Exactly solvable pieces for the mixed-spin (1/2, 1) Heisenberg model on the bilayer square-kagome lattice, J = (1, 1, 1, 1)

Spins 1/2 (A sites) and 1 (B sites) sit on the infinite bilayer square-kagome lattice. Its 2D cell has twelve sites (A1 to A4, B1 to B8), and B4(0,1) is B4 shifted by (0,1) cells. Each cell's 30 bonds form four symmetry classes:
class 1, J₁ = 1: A1–B1, A1–B2, A1–B4(0,1), A1–B5(0,1), A2–B3, A2–B6(0,1), A2–B7, A2–B8(0,1), A3–B1, A3–B2(−1,0), A3–B4, A3–B5(−1,0), A4–B3(−1,0), A4–B6, A4–B7, A4–B8(−1,0) (in a layer, making separate nets)
class 2, J₂ = 1: B1–B2, B1–B4, B2–B5, B3–B7, B3–B8, B4–B5, B6–B7, B6–B8 (in a layer, making squares)
class 3, J₃ = 1: A1–A2, A3–A4 (rungs, making dimers)
class 4, J₄ = 1: B1–B7, B2–B3, B4–B6, B5–B8 (rungs, making dimers)
H = Σ J Sᵢ·Sⱼ counts each bond once, with ħ = 1. Bound the ground-state energy per site, e.

Decimal bounds are rounded outwards (lower ones down, upper ones up). Gaps and percentages come from the printed numbers.

Let cₖ be the mean of ⟨S·S⟩ over class k. The classes have 4/3, 2/3, 1/6 and 1/3 bonds per site, so e = (4/3)c₁ + (2/3)c₂ + (1/6)c₃ + (1/3)c₄. An operator inequality on a small piece, averaged over its symmetry copies, constrains c₁, c₂, c₃ and c₄ in any state. Minimizing e under such constraints gives a lower bound. A piece's sites are numbered as listed, and a sum of spins shares its letter with its quantum number.

Single bonds allow −1 ≤ c₁ ≤ 1/2 for spins 1/2 and 1, −2 ≤ c₂, c₄ ≤ 1 for spins 1 and 1 and −3/4 ≤ c₃ ≤ 1/4 for spins 1/2 and 1/2, so e ≥ −83/24, with the optimum c = (−1, −2, −3/4, −2).

Stars.
(a) On the five-arm star {A1, A2, B1, B2, B4(0,1), B5(0,1)}, K = S₂+…+S₆ and T = S₁+K give S₁·K = (1/2)T(T+1) − (1/2)K(K+1) − 3/8, with minimum −11/4 at (K, T) = (9/2, 4) (next −9/4 at (7/2, 3), then −7/4 at (5/2, 2)). Its bonds 1–3, 1–4, 1–5, 1–6 (class 1) and 1–2 (class 3) give 4c₁ + c₃ ≥ −11/4, which the last optimum's −19/4 violates.
(b) On the five-arm star {B1, A1, A3, B2, B4, B7}, K = S₂+…+S₆ and T = S₁+K give S₁·K = (1/2)T(T+1) − (1/2)K(K+1) − 1, with minimum −5 at (K, T) = (4, 3) (next −4 at (3, 2), then −3 at (2, 1)). Its bonds 1–2, 1–3 (class 1), 1–4, 1–5 (class 2) and 1–6 (class 4) give 2c₁ + 2c₂ + c₄ ≥ −5, which the last optimum's −8 violates.
By (a) and (b), e = (1/6)(4c₁ + c₃) + (1/3)(2c₁ + 2c₂ + c₄) ≥ −11/24 − 5/3 = −17/8, now at c = (−1/2, −3/2, −3/4, −1).

Simplices gain nothing, as c = (−1/2, −1, −3/4, −2) has the same energy and satisfies the earlier ones and the one inequality kept for these pieces: 2c₁ + c₂ ≥ −2, from equal weights on the triangle {A1, B1, B2}.

Complete multipartite pieces gain nothing, as c = (−1/2, −1, −3/4, −2) still satisfies all 3 inequalities kept for these pieces, which aren't listed here.

Pieces with weighted inner bonds.
(c) On the tailed triangle {B1, B7, A1, B2}, K = S₃+S₄, L = S₂+K and T = S₁+L give 3S₁·L + 2S₃·S₄ = (3/2)T(T+1) − (3/2)L(L+1) + K(K+1) − 23/4, with minimum −19/2 at (K, L, T) = (1/2, 3/2, 1/2) and (3/2, 5/2, 3/2) (next −13/2 at (3/2, 3/2, 1/2)). Its bonds 1–3, 3–4 (class 1), 1–4 (class 2) and 1–2 (class 4), counted with their weights, give 5c₁ + 3c₂ + 3c₄ ≥ −19/2, which the last optimum's −23/2 violates.
(d) On the tailed triangle {A1, A2, B1, B2}, K = S₃+S₄, L = S₂+K and T = S₁+L give 4S₁·L + S₃·S₄ = 2T(T+1) − 2L(L+1) + (1/2)K(K+1) − 7/2, with minimum −6 at (K, L, T) = (1, 3/2, 1) and (2, 5/2, 2) (next −5 at (0, 1/2, 0)). Its bonds 1–3, 1–4 (class 1), 3–4 (class 2) and 1–2 (class 3), counted with their weights, give 8c₁ + c₂ + 4c₃ ≥ −6, which the last optimum's −8 violates.
(e) On the 6-site piece {B1, B7, A1, B2, A3, B4}, K = S₃+S₄, L = S₅+S₆, M = S₂+K+L and T = S₁+M give 3S₁·M + 2S₅·S₆ + 2S₃·S₄ = (3/2)T(T+1) − (3/2)M(M+1) + L(L+1) + K(K+1) − 17/2, with minimum −13 at (K, L, M, T) = (1/2, 1/2, 2, 1), (1/2, 3/2, 3, 2) and (3/2, 3/2, 4, 3) (next −10), up to swapping like groups of sites. Its bonds 1–3, 1–5, 3–4, 5–6 (class 1), 1–4, 1–6 (class 2) and 1–2 (class 4), counted with their weights, give 10c₁ + 6c₂ + 3c₄ ≥ −13, which the last optimum's −17 violates.
By c₃ ≥ −3/4, (c), (d) and (e), e = (1/38)c₃ + (2/171)(5c₁ + 3c₂ + 3c₄) + (2/57)(8c₁ + c₂ + 4c₃) + (17/171)(10c₁ + 6c₂ + 3c₄) ≥ −3/152 − 1/9 − 4/19 − 221/171 = −745/456, now at c = (−11/38, −13/19, −3/4, −2).

Trial states give upper bounds.
Point the spins in a plane, with A1 at 0°, A2 at 180°, A3 at 0°, A4 at 180°, B1 at 105°, B2 at 255°, B3 at 75°, B4 at 255°, B5 at 105°, B6 at 75°, B7 at 285°, B8 at 285° in every cell. Then c₁ = (1/2)cos 105°, c₂ = cos 150°, c₃ = (1/4)cos 180° and c₄ = cos 180°, so e ≤ −1.1248.
Put A2, A4, B2, B4, B7 and B8 down and A1, A3, B1, B3, B5 and B6 up in every cell. Then 8 of 16, 8 of 8, 2 of 2 and 4 of 4 bonds are antiparallel, so c = (0, −1, −1/4, −1) and e ≤ −25/24 < −1.0416.
On each antiparallel bond, with i up and j down, now apply exp(−2iθ SˣᵢSʸⱼ), and write s = sin θ, u = cos θ. These gates commute, and a partner of spin S shortens a site's mean spin by u^(2S). Summing 2S over a site's partners gives m = 5 (A1, A2, A3, A4), 6 (B1, B5, B7, B8) and 8 (B2, B3, B4, B6). With g = uᵐ⁻¹, a gated bond's ⟨S·S⟩ is multiplied by gᵢgⱼ + s(gᵢ + gⱼ), and any other's by u^(2S) for each partner that its ends don't share:
  c₁ = (1/4)u⁷ − (1/4)u¹¹ − (1/4)su⁴ − (1/4)su⁷
  c₂ = −u¹² − su⁵ − su⁷
  c₃ = −(1/4)u⁸ − (1/2)su⁴
  c₄ = −(1/2)u¹⁰ − (1/2)u¹⁴ − su⁵ − su⁷
At s = 0.18, c ≈ (−0.0680, −1.1469, −0.3034, −1.1473) and e ≤ −1.2882.
Or isolate the bonds {A1, A2} and {A3, A4} and the squares {B1, B3, B2, B7} and {B4, B8, B5, B6}, repeated in every cell. Rotation-averaged ground states make all other bonds vanish. On {B1, B3, B2, B7}, K = S₁+S₂, L = S₃+S₄ and T = K+L give K·L = (1/2)T(T+1) − (1/2)L(L+1) − (1/2)K(K+1), with minimum −6 at (K, L, T) = (2, 2, 0). So e ≤ (−2 × 3/4 − 2 × 6)/12 = −9/8 = −1.125.

Each row keeps the pieces above it, except in the last column. Gaps run from the exact fractions above to the −1.2882 of the gated state, relative to its magnitude.
pieces added | inequalities kept for these pieces (the strongest for each left side) | e ≥ | gap | e ≥ from these and single bonds
single bonds | 8 | −3.4584 | 168% | −3.4584
stars | 17 | −2.1250 | 65% | −2.1250
simplices | 1 | −2.1250 | 65% | −2.1250
complete multipartite pieces | 3 | −2.1250 | 65% | −2.8750
pieces with weighted inner bonds | 35 | −1.6338 | 27% | −1.6338
The last column also rests on:
  2c₁ + c₃ + c₄ ≥ −15/4, from equal weights on the square {A1, B3, A2, B2} (opposite corners first)
  2c₂ + 2c₄ ≥ −6, from equal weights on the square {B1, B3, B2, B7} (opposite corners first)
  4c₂ ≥ −6, from equal weights on the square {B1, B5, B2, B4} (opposite corners first)
  for simplices, e = (1/6)c₃ + (1/3)c₄ + (2/3)(2c₁ + c₂) ≥ −1/8 − 2/3 − 4/3 = −17/8
  for complete multipartite pieces, e = c₁ + (1/6)(2c₁ + c₃ + c₄) + (1/12)(2c₂ + 2c₄) + (1/8)(4c₂) ≥ −1 − 5/8 − 1/2 − 3/4 = −23/8
Of the inequalities kept in all rows together, 47 aren't printed above, as no bound in the table needs them.

So −1.6338 ≤ e ≤ −1.2882. The gated state leaves slack 0.4466 in c₃ ≥ −3/4, 2.2774 in (c), 3.0955 in (d) and 1.9967 in (e). Multiplied by 1/38, 2/171, 2/57 and 17/171, that is 3%, 8%, 31% and 57% of the gap of 0.3456 (99% in all, owing to rounding). With e ≤ −1.2882, single bonds and the lettered inequalities force c₁ ≥ −0.750; c₂ ≤ 0.506.